Frustrating spins 1 on a pair of butterflies linked at the bodies

All 8 sites have spin s = 1. H = Σ J Sᵢ·Sⱼ over 12 bonds:
J = 2 on 1–5, 2–3, 2–4, 2–6, 5–7, 5–8
J = 1 on 1–2, 5–6
J = x on 1–3, 1–4, 6–7, 6–8
As x rises from 0, bound the first point x* at which the ground state's total spin changes.

Bounds are rounded outwards (lower ones down, upper ones up), and the intercepts and slopes of the states' lines are rounded up. Percentages come from the printed bounds.

Write H = A + xB. For x ≤ 0, Lieb–Mattis applies to the sublattices {1,3,4,6,7,8} and {2,5}, of spins 6×1 = 6 and 2×1 = 2, so S = 4. Let E be the lowest energy with S = 4, and F that of the other 8 sectors. Certified diagonalization (<0.1 s) gives, at x = 0:
S | multiplets | energy ≥ | slope ⟨B⟩ ≤
0 | 91 | −14.346 | −4.611
1 | 232 | −14.991 | −2.652
2 | 280 | −15.862 | −0.327
3 | 238 | −16.748 | 1.767
4 | 154 | −17.601 | 3.687
5 | 76 | −11.256 | 3.822
6 | 28 | −4.034 | 3.807
7 | 7 | 4.535 | 3.944
The one sector left out has energy ≥ 13.999.

Split B into solvable pieces, with S(…) summing spins:
  S₁·S(3,4) ≥ −1×(2 + 1) = −3; likewise S₆·S(7,8)
So B ≥ −2×3 = −6. By Weyl, F ≥ −16.748 − 6x while E's state at x = 0 gives E ≤ −17.6 + 3.687x, so x* ≥ 0.852/9.687 ≥ 0.0879.

E and F are concave, so they lie above their chords and below their states' lines ⟨A⟩ + x⟨B⟩. The spin holds while one of E's lines is under F's chords, and has changed once one of F's lines is under E's chords. A coarse scan first finds the spin changed at x = 0.5, so start there.
x = 0.5: E ≥ −15.794 with line −17.554 + 3.522x, and F ≥ −16.754 (S = 0) with line −14.261 − 4.984x.
  −17.6 + 3.687x minus F's chord is −0.852 at 0 and 0.9975 at 0.5, so x* ≥ 0.5×0.852/1.8495 ≥ 0.23.
  −14.261 − 4.984x minus E's chord is 3.34 at 0 and −0.959 at 0.5, so x* ≤ 0.5×3.34/4.299 ≤ 0.39.
x = 0.3: E ≥ −16.507 with line −17.586 + 3.602x, and F ≥ −16.34 (S = 3) with line −16.637 + 0.995x.
  [0, 0.3] is safe: at worst, at 0.3, −16.505 < −16.340.
  −17.586 + 3.602x minus F's chord is −0.1654 at 0.3 and 0.969 at 0.5, so x* ≥ 0.3 + 0.2×0.1654/1.1344 ≥ 0.329.
  −16.637 + 0.995x minus E's chord is 0.1685 at 0.3 and −0.3455 at 0.5, so x* ≤ 0.3 + 0.2×0.1685/0.514 ≤ 0.366.
x = 0.38: E ≥ −16.22 with line −17.576 + 3.573x, and F ≥ −16.267 (S = 3) with line −16.582 + 0.831x.
  −17.576 + 3.573x minus F's chord is −0.1641 at 0.3 and 0.04874 at 0.38, so x* ≥ 0.3 + 0.08×0.1641/0.21284 ≥ 0.3616.
  −16.582 + 0.831x minus E's chord is 0.1743 at 0.3 and −0.04622 at 0.38, so x* ≤ 0.3 + 0.08×0.1743/0.22052 ≤ 0.3633.
x = 0.362: E ≥ −16.2839 with line −17.5793 + 3.5789x, and F ≥ −16.2818 (S = 3) with line −16.5951 + 0.866x.
  [0.3, 0.362] is safe: at worst, at 0.362, −16.283 < −16.282.
  −17.5793 + 3.5789x minus F's chord is −0.0019382 at 0.362 and 0.047682 at 0.38, so x* ≥ 0.362 + 0.018×0.0019382/0.0496202 ≥ 0.3627.
  −16.5951 + 0.866x minus E's chord is 0.002292 at 0.362 and −0.04602 at 0.38, so x* ≤ 0.362 + 0.018×0.002292/0.048312 ≤ 0.3629.

So 0.3627 ≤ x* ≤ 0.3629. The width is 0.055% of the lower end, and Weyl's bound reached 24% of that end. To first order in x, S = 0 would cross at (−14.346 + 17.601)/(3.687 + 4.611) ≈ 0.392. Classical spins start to cant near 0.400. Further diagonalization finds a ground state with S = 3 at x = 0.364; S = 0 at x = 0.5, 1, 1.5, 2, 3, 5 and 10.